Free energy of the five-state Potts antiferromagnet on the square lattice

The infinite square lattice has a site at each integer (x,y). Bonds join sites that differ by (1,0) or (0,1). Each site has one of the colours a, b, c, d, e, and δᵢⱼ is 1 for equal colours and 0 otherwise. The Boltzmann weight has a factor (1/8)^δᵢⱼ for each bond. Bound κ = lim Z^(1/N), where Z sums these weights on a rectangle of N sites with free boundaries. The free energy per site is −kT ln κ.

Bounds are rounded outwards (lower ones down, upper ones up), and the gaps between them come from the printed numbers.

Let λₙ and μₙ be the growth factors of Z per row on an open strip and on a cylinder, with rows of n sites. Building Z column by column instead uses a matrix S that is symmetric, because the weights are mirror symmetric. Rayleigh's principle for S, with half of a strip as trial vector, gives κ^(n−m) ≥ λₙ/λₘ for odd m < n, and tr Sⁿ gives κⁿ ≤ μₙ for even n (Calkin–Wilf).

Each growth factor is the top eigenvalue of a transfer matrix T. Rows equivalent under spatial symmetry or any permutation of the states form one class. Entry (i, j) sums the weights of all rows of class j that can follow one of class i.

Strip of 1, on a alone: λ₁ = 33/8.
Strip of 2, on aa, ab: 512T = [257 6656; 208 7048], so λ₂ = (7305 + 3√5739497)/1024 ≈ 14.153.
Cylinder of 2, joined both ways round, on aa, ab: 4096T = [257 53248; 208 56384] has the characteristic factor x² − 56641x + 3415104, so μ₂ ≈ 13.814.
Cylinder of 3, on aaa, aab, abc: 262144T = [2049 1234944 7471104; 1608 1112640 8675328; 1216 1084416 9101824] maps (24, 27, 28) to (242583576, 272989056, 284159488), so 242583576/24 ≤ 262144μ₃ ≤ 284159488/28. Numerically, μ₃ ≈ 38.699.

Each eigenvalue lies between a Rayleigh quotient and the largest ratio (Tv)ᵢ/vᵢ of a positive vector (Collatz–Wielandt), and what follows uses those enclosures unrounded, or the exact values. The table takes the best m, and gives the least gap so far in ln κ over the estimated entropy, Δ ≈ 1.3 per site. The time at n = 5 includes finding μ₅.
n | m | κ ≥ | κ ≤ | gap/Δ | time
2 | 1 | 3.4309 | 3.7167 | 6.2% | <0.01 s
3 | 1 | 3.4310 | – | 6.2% | <0.01 s
4 | 3 | 3.4312 | 3.4408 | 0.21% | 0.02 s
5 | 3 | 3.4312 | – | 0.21% | 0.1 s
6 | 5 | 3.43125 | 3.43176 | 0.011% | 0.5 s
7 | 5 | 3.43125 | – | 0.011% | 0.7 s
8 | 7 | 3.431253 | 3.431286 | 0.00074% | 26 s

Parity matters here: μ₃^(1/3) = 3.382 is below κ.

Altogether 1.2329255 ≤ ln κ ≤ 1.2329352. With all weights raised to the powers 1 ∓ 0.01, μ₈ gives κ ≤ 3.435253 and κ ≤ 3.427408. As ln κ is convex in that power, chords to κ ≥ 3.431253 bound its slope, the mean log weight per site: −0.1166 ≤ ⟨ln w⟩ ≤ −0.1121. So the entropy has 1.3450 ≤ ln κ − ⟨ln w⟩ ≤ 1.3496.